The anatomy of a DQG certificate for the H₈²⁺ ladder at 1.6 Å, (6e, 8o)

The 8 protons form a 2 × 4 square grid, numbered row by row, with the spacing 1.6 Å. H is the Coulomb Hamiltonian of 6 electrons in the 8 natural orbitals of a ¹Ag CASSCF/6-31G solution. This finite model is defined by its integrals in double precision, and its lower bounds say nothing about the continuum.

Orbitals (D2h labels; main atomic weights):
1 (ag): σ; H2/H3/H6/H7 1s 69%, H1/H4/H5/H8 1s 31%
2 (b₁u): σ; H1/H4/H5/H8 1s 68%, H2/H3/H6/H7 1s 32%
3 (b₂u): σ; H2/H3/H6/H7 1s 73%, H1/H4/H5/H8 1s 26%
4 (ag): mixed; H1/H4/H5/H8 1s 69%, H2/H3/H6/H7 1s 31%
5 (b₃g): σ*; H2/H3/H6/H7 1s 60%, H1/H4/H5/H8 1s 39%
6 (b₁u): σ*; H2/H3/H6/H7 1s 68%, H1/H4/H5/H8 1s 32%
7 (b₂u): σ*; H1/H4/H5/H8 1s 72%, H2/H3/H6/H7 1s 27%
8 (b₃g): σ*; H1/H4/H5/H8 1s 61%, H2/H3/H6/H7 1s 39%

The determinant Φ with occupations |22200000⟩ lies at −2.9572 hartree. E is H's lowest singlet eigenvalue, in millihartree (mEh) from there, and −E will be called the correlation energy. Which spin and symmetry blocks of the D, Q and G conditions carry the lower bound, and which squares hold its slack?

Energy bounds are rounded outwards (lower ones down, upper ones up). The gaps and percentages that follow come from the printed numbers, except the channels' shares in Φ and Ψ, which are rounded to add up to 100%.

⟨H⟩ is linear in the one- and two-electron density matrices (the moments), so its minimum under conditions that every state obeys is a lower bound, here certified in interval arithmetic. The minimizing moments are called the optimum. With annihilators a, occupations n = a†a and their total N, ⟨B†B⟩ ≥ 0 for any linear combination B of monomials aa (D), a†a† (Q) or a†a (G). For aaa (T1) or a†aa (T2), the three-electron terms cancel in ⟨B†B + BB†⟩ ≥ 0. T2′ is ⟨B†B + CC†⟩ ≥ 0, where C is of type a†aa and B adds single annihilators to it. The moments are spin-invariant, and obey the sum rules ⟨X(N − 6)⟩ = ⟨XS_z⟩ = 0 for X = 1 or a†a. So the 6 electrons form 6 singlet and 9 triplet pairs, and the 10 holes 15 and 30. The singlet operators are P(p,q) = (a_p↑a_q↓ + a_q↑a_p↓)/√2, P(p,p) = a_p↑a_p↓ and C(p,q) = (a†_p↑a_q↑ + a†_p↓a_q↓)/√2, and the triplets are represented by R(p,q) = a_p↑a_q↑ and M(p,q) = a†_p↑a_q↓. Each condition thus splits into a singlet and a triplet channel, which are matrices with a row for each operator.

Full CI (312 ¹Ag functions) gives a state Ψ with the leading weights |22200000⟩ 0.665, |22020000⟩ 0.066, |22002000⟩ 0.052, |12110010⟩ 0.029, |11210100⟩ 0.026, |21110001⟩ 0.026 and occupations 1.869, 1.796, 1.595, 0.328, 0.194, 0.096, 0.067, 0.056. Another singlet lies only about 11 mEh higher, so an optimum may resemble a mixture of states more than Ψ. Ψ proves E ≤ −186.37 and is numerically exact, so a lower bound's gap to that is its own slack. DQG gives E ≥ −252.1 in 0.1 s, a gap of 65.73 mEh, or 35% of the correlation energy.

The multipliers found write H − L = Σ w B†B, with L the bound and w ≥ 0 in mEh, up to the sum rules and the spin average. So in Φ the squares add up to −L = 252.1 mEh. These are the largest, with the leading terms of each normalized B (all such details are uncertified).
block | terms of B that annihilate Φ | its other terms | w | ⟨B†B⟩ in Φ | product
G singlet B₁u | 0.47 C(1,2) − 0.43 C(4,6) + 0.38 C(3,5) + … | 0.22 C(5,3) + 0.11 C(4,2) + … | 653 | 0.063 | 41.1
G singlet Ag | 0.56 C(2,6) − 0.54 C(1,4) + 0.37 C(3,7) + … | −0.20 C(4,1) − 0.19 C(2,2) + 0.19 C(7,3) + 0.16 C(6,2) + 0.12 C(1,1) + … | 313 | 0.10 | 31.3
D singlet Ag | 0.51 P(7,7) + 0.47 P(8,8) − 0.37 P(5,8) + … | 0.17 P(2,2) + 0.13 P(3,3) + 0.08 P(1,1) | 396 | 0.052 | 20.6
D singlet B₂u | 0.59 P(6,8) + 0.53 P(5,6) + 0.30 P(1,7) + … | 0.26 P(1,3) | 305 | 0.065 | 19.8
That is 45% of the sum.

In Ψ they add up to the gap, and the bound would be exact if every B annihilated Ψ. These are the largest there.
block | terms of B that annihilate Φ | its other terms | w | ⟨B†B⟩ in Ψ | product
G singlet B₁u | 0.47 C(1,2) − 0.43 C(4,6) + 0.38 C(3,5) + … | 0.22 C(5,3) + 0.11 C(4,2) + … | 653 | 0.014 | 9.14
G singlet B₂u | 0.52 C(1,3) + 0.49 C(2,5) − 0.39 C(4,7) + … | 0.16 C(5,2) − 0.11 C(4,3) + 0.04 C(7,1) | 358 | 0.015 | 5.37
G singlet Ag | 0.56 C(2,6) − 0.54 C(1,4) + 0.37 C(3,7) + … | −0.20 C(4,1) − 0.19 C(2,2) + 0.19 C(7,3) + 0.16 C(6,2) + 0.12 C(1,1) + … | 313 | 0.015 | 4.70
G singlet B₃g | 0.59 C(1,5) + 0.46 C(2,3) − 0.42 C(4,8) + … | 0.15 C(5,1) + 0.10 C(6,3) − 0.04 C(7,2) + … | 203 | 0.023 | 4.67
That is 36% of the sum.

Each channel's share of those two sums, over all its squares before rounding, and the bound without it:
channel | rows | in Φ | in Ψ | E ≥ without it | factor on the gap
D singlet | 36 | 42% | 17% | −333.7 | ×2.24
D triplet | 28 | < 1% | 9% | −259.2 | ×1.11
Q singlet | 36 | 9% | 7% | −255.8 | ×1.06
Q triplet | 28 | < 1% | < 1% | −252.1 | ×1.00
G singlet | 64 | 42% | 46% | −715 | ×8.04
G triplet | 64 | 7% | 21% | −263.0 | ×1.17

Without the G singlet, the optimum violates G, for example on orbitals 1, 2, 3 [σ], 4 [mixed] and 5, 6 [σ*]. Take B₁ = a†₂↑a₁↑, B₂ = a†₃↓a₅↓ and B₃ = a†₄↑a₆↑.
rounded mean of | Ψ | optimum
B₁†B₁ = n₁↑(1−n₂↑) = n₁↑ − n₁↑n₂↑ | 0.096 | 0.227
B₂†B₂ = (1−n₃↓)n₅↓ = n₅↓ − n₃↓n₅↓ | 0.084 | 0.202
B₃†B₃ = (1−n₄↑)n₆↑ = n₆↑ − n₄↑n₆↑ | 0.042 | 0.091
B₁†B₂ = a†₁↑a₂↑a†₃↓a₅↓ = a†₁↑a†₃↓a₅↓a₂↑ | −0.002 | −0.288
B₁†B₃ = a†₁↑a₂↑a†₄↑a₆↑ = a†₁↑a†₄↑a₆↑a₂↑ | 0.019 | 0.223
B₂†B₃ = a†₅↓a₃↓a†₄↑a₆↑ = −a†₄↑a†₅↓a₆↑a₃↓ | 0.004 | 0.134
For B = B₁ + B₂ − B₃, the last column gives ⟨B†B⟩ = 0.227 + 0.202 + 0.091 − 2×0.288 − 2×0.223 − 2×0.134 = −0.770, against 0.172 in Ψ.

Without the D singlet, the optimum violates D, for example on orbitals 3 [σ], 4 [mixed] and 5 [σ*]. Take B₁ = a₃↓a₃↑, B₂ = a₄↓a₄↑ and B₃ = a₅↓a₅↑.
rounded mean of | Ψ | optimum
B₁†B₁ = n₃↑n₃↓ | 0.744 | 0.252
B₂†B₂ = n₄↑n₄↓ | 0.109 | 0.197
B₃†B₃ = n₅↑n₅↓ | 0.075 | 0.115
B₁†B₂ = a†₃↑a†₃↓a₄↓a₄↑ | −0.225 | −0.223
B₁†B₃ = a†₃↑a†₃↓a₅↓a₅↑ | −0.216 | −0.154
B₂†B₃ = a†₄↑a†₄↓a₅↓a₅↑ | 0.071 | −0.043
For B = B₁ + B₂ + B₃, the last column gives ⟨B†B⟩ = 0.252 + 0.197 + 0.115 − 2×0.223 − 2×0.154 − 2×0.043 = −0.276, against 0.188 in Ψ.

Without the G triplet, the optimum violates G, for example on orbitals 1, 2 [σ]. Take B₁ = a†₂↑a₁↓ and B₂ = a†₁↑a₂↓.
rounded mean of | Ψ | optimum
B₁†B₁ = n₁↓(1−n₂↑) = n₁↓ − n₁↓n₂↑ | 0.078 | 0.017
B₂†B₂ = (1−n₁↑)n₂↓ = n₂↓ − n₁↑n₂↓ | 0.042 | −0.007
B₁†B₂ = a†₁↓a₂↑a†₁↑a₂↓ = −a†₁↑a†₁↓a₂↓a₂↑ | −0.017 | −0.052
The last column's −0.007 for B₂ is already impossible, and the cross term makes it worse. For B = B₁ + B₂, ⟨B†B⟩ = 0.017 − 0.007 − 2×0.052 = −0.094, against 0.086 in Ψ.

Without the D triplet, the optimum violates D, for example on orbitals 3 [σ], 4 [mixed] and 5, 6 [σ*]. Take B₁ = a₅↑a₄↑ and B₂ = a₆↑a₃↑.
rounded mean of | Ψ | optimum
B₁†B₁ = n₄↑n₅↑ | 0.020 | 0.043
B₂†B₂ = n₃↑n₆↑ | 0.031 | 0.020
B₁†B₂ = a†₄↑a†₅↑a₆↑a₃↑ | −0.004 | 0.051
In the last column the cross term's size exceeds the Cauchy–Schwarz limit √(0.043×0.020) = 0.029. For B = B₁ − B₂, ⟨B†B⟩ = 0.043 + 0.020 − 2×0.051 = −0.039, against 0.059 in Ψ.

Without the Q singlet, the optimum violates Q, for example on orbitals 2, 3 [σ] and 4 [mixed]. Take B₁ = a†₄↑a†₄↓, B₂ = a†₃↑a†₃↓ and B₃ = a†₂↑a†₂↓.
rounded mean of | Ψ | optimum
B₁†B₁ = (1−n₄↑)(1−n₄↓) = 1 − n₄↑ − n₄↓ + n₄↑n₄↓ | 0.781 | 0.373
B₂†B₂ = (1−n₃↑)(1−n₃↓) = 1 − n₃↑ − n₃↓ + n₃↑n₃↓ | 0.149 | 0.263
B₃†B₃ = (1−n₂↑)(1−n₂↓) = 1 − n₂↑ − n₂↓ + n₂↑n₂↓ | 0.053 | 0.094
B₁†B₂ = a₄↓a₄↑a†₃↑a†₃↓ = a†₃↑a†₃↓a₄↓a₄↑ | −0.225 | −0.230
B₁†B₃ = a₄↓a₄↑a†₂↑a†₂↓ = a†₂↑a†₂↓a₄↓a₄↑ | −0.149 | −0.132
B₂†B₃ = a₃↓a₃↑a†₂↑a†₂↓ = a†₂↑a†₂↓a₃↓a₃↑ | 0.053 | −0.019
For B = B₁ + B₂ + B₃, the last column gives ⟨B†B⟩ = 0.373 + 0.263 + 0.094 − 2×0.230 − 2×0.132 − 2×0.019 = −0.032, against 0.341 in Ψ.

Dropping a single symmetry block of G gives these lower bounds, and factors on the gap.
symmetry | rows | singlet | triplet
Ag | 16 | −355.0 (×2.57) | −255.9 (×1.06)
B₃g | 16 | −282.4 (×1.46) | −253.6 (×1.02)
B₁u | 16 | −693 (×7.71) | −257.1 (×1.08)
B₂u | 16 | −366.0 (×2.73) | −254.6 (×1.04)

Adding three-index channels to DQG, one at a time:
added | rows | E ≥ | gap closed | seconds
T1 doublet | 168 | −226.7 | 39% | 0.3
T1 quartet | 56 | −250.7 | 2.1% | 0.2
T2′ doublet | 520 | −205.27 | 71% | 1.3
T2′ quartet | 224 | −232.7 | 30% | 0.3
all four | 968 | −202.59 | 75% | 1.6